Ground-state phase diagram of the hard-core lattice gas on the chain

The infinite chain has a site at every integer x, and R is the distance between two sites. Each site has an occupation n = 0 or 1, and H = Σ V nᵢnⱼ − Σ μ nᵢ, counting each pair once, with couplings labelled by symmetry class. No two particles may form a pair of class 1.

class | R² | example | pairs per site
1 | 1 | 0 to 1 | 1
3 | 9 | 0 to 3 | 1
4 | 16 | −3 to 1 | 1

Bound the ground-state energy per site, E₀, for all real V₃, V₄ and μ.

With spatial averages θ = ⟨n⟩ and P = ⟨nᵢnⱼ⟩, the energy per site is E = −μθ + V₃P₃ + V₄P₄. An inequality that holds in every state of a small cluster can be averaged over all the cluster's symmetry images. That makes it a linear constraint on these moments in any configuration, periodic or not. Below, a, b, c, … are the values on a cluster's sites, in order, and brackets give the classes of their pairs.

On the straight row a at −3, b at 0, c at 1 [bc excluded; ab in class 3; ac in 4], the integer N = b+c−a has ⟨N⟩ = θ and ⟨N²⟩ = 3θ − 2P₃ − 2P₄, so N(N−1) ≥ 0 gives L₁ = θ − P₃ − P₄ ≥ 0.
On the straight row a at 2, b at −1, c at 0, d at 1 [bc, cd, da excluded; ab in 3], one of a = b, b ≠ c, c ≠ d, d ≠ a must fail. Their failure rates obey (2θ − 2P₃) + 3(1 − 2θ) ≥ 1, or L₂ = 1 − 2θ − P₃ ≥ 0.
On the straight row a at −1, b at 0, c at 1, d at 2, e at 3 [ab, bc, cd, de excluded; ac, bd, ce in a further class 2, with R² = 4; ad, be in 3; ae in 4], L₃ = ⟨ae(1−c) + c(1−a)(1−e) + 2(1−a)(1−b)(1−d)(1−e)⟩ = 2 − 7θ + 4P₃ + 3P₄ ≥ 0.

These, with the obvious P₃ ≥ 0 and P₄ ≥ 0, enclose a polytope with 5 vertices. As E is linear, its least value at a vertex bounds E₀ from below.

vertex | k with Lₖ = 0 | θ | P₃ | P₄ | E
I | 1 | 0 | 0 | 0 | 0
II | 1, 2, 3 | 1/2 | 0 | 1/2 | (V₄ − μ)/2
III | 1, 2 | 1/3 | 1/3 | 0 | (V₃ − μ)/3
IV | 2, 3 | 2/5 | 1/5 | 0 | (V₃ − 2μ)/5
V | 3 | 2/7 | 0 | 0 | −2μ/7

Periodic structures realize these:
I: the empty lattice.
II: particles only where x ≡ 0 mod 2 (2-site cell).
III: particles only where x ≡ 0 mod 3 (3-site cell).
IV: particles only where x ≡ 0, 2 mod 5 (5-site cell).
V: particles only where x ≡ 0, 2 mod 7 (7-site cell).

As all 5 are realized, the bound is always exact. A realized vertex is a ground state wherever no adjacent vertex (in brackets) is lower:
I: V₄ ≥ μ (II), V₃ ≥ μ (III), μ ≤ 0 (V).
II: μ ≥ V₄ (I), 2V₃ + μ ≥ 3V₄ (III), 2V₃ + μ ≥ 5V₄ (IV), 3μ ≥ 7V₄ (V).
III: μ ≥ V₃ (I), 3V₄ ≥ 2V₃ + μ (II), 2V₃ + μ ≤ 0 (IV).
IV: 5V₄ ≥ 2V₃ + μ (II), 2V₃ + μ ≥ 0 (III), 4μ ≥ 7V₃ (V).
V: μ ≥ 0 (I), 7V₄ ≥ 3μ (II), 7V₃ ≥ 4μ (IV).

The last table starts from the box in which each moment has its own range, and admits the Lₖ by cluster size. It counts the region's vertices and those that a structure realizes. The searches whose results were kept took 0.01 s, with candidate clusters and inequalities already listed.

inequalities | vertices | realized | relative volume
none | 8 | 1 | 96.9
up to 3 sites | 4 | 1 | 16.2
up to 4 sites | 4 | 3 | 1.35
up to 5 sites | 5 | 5 | 1.00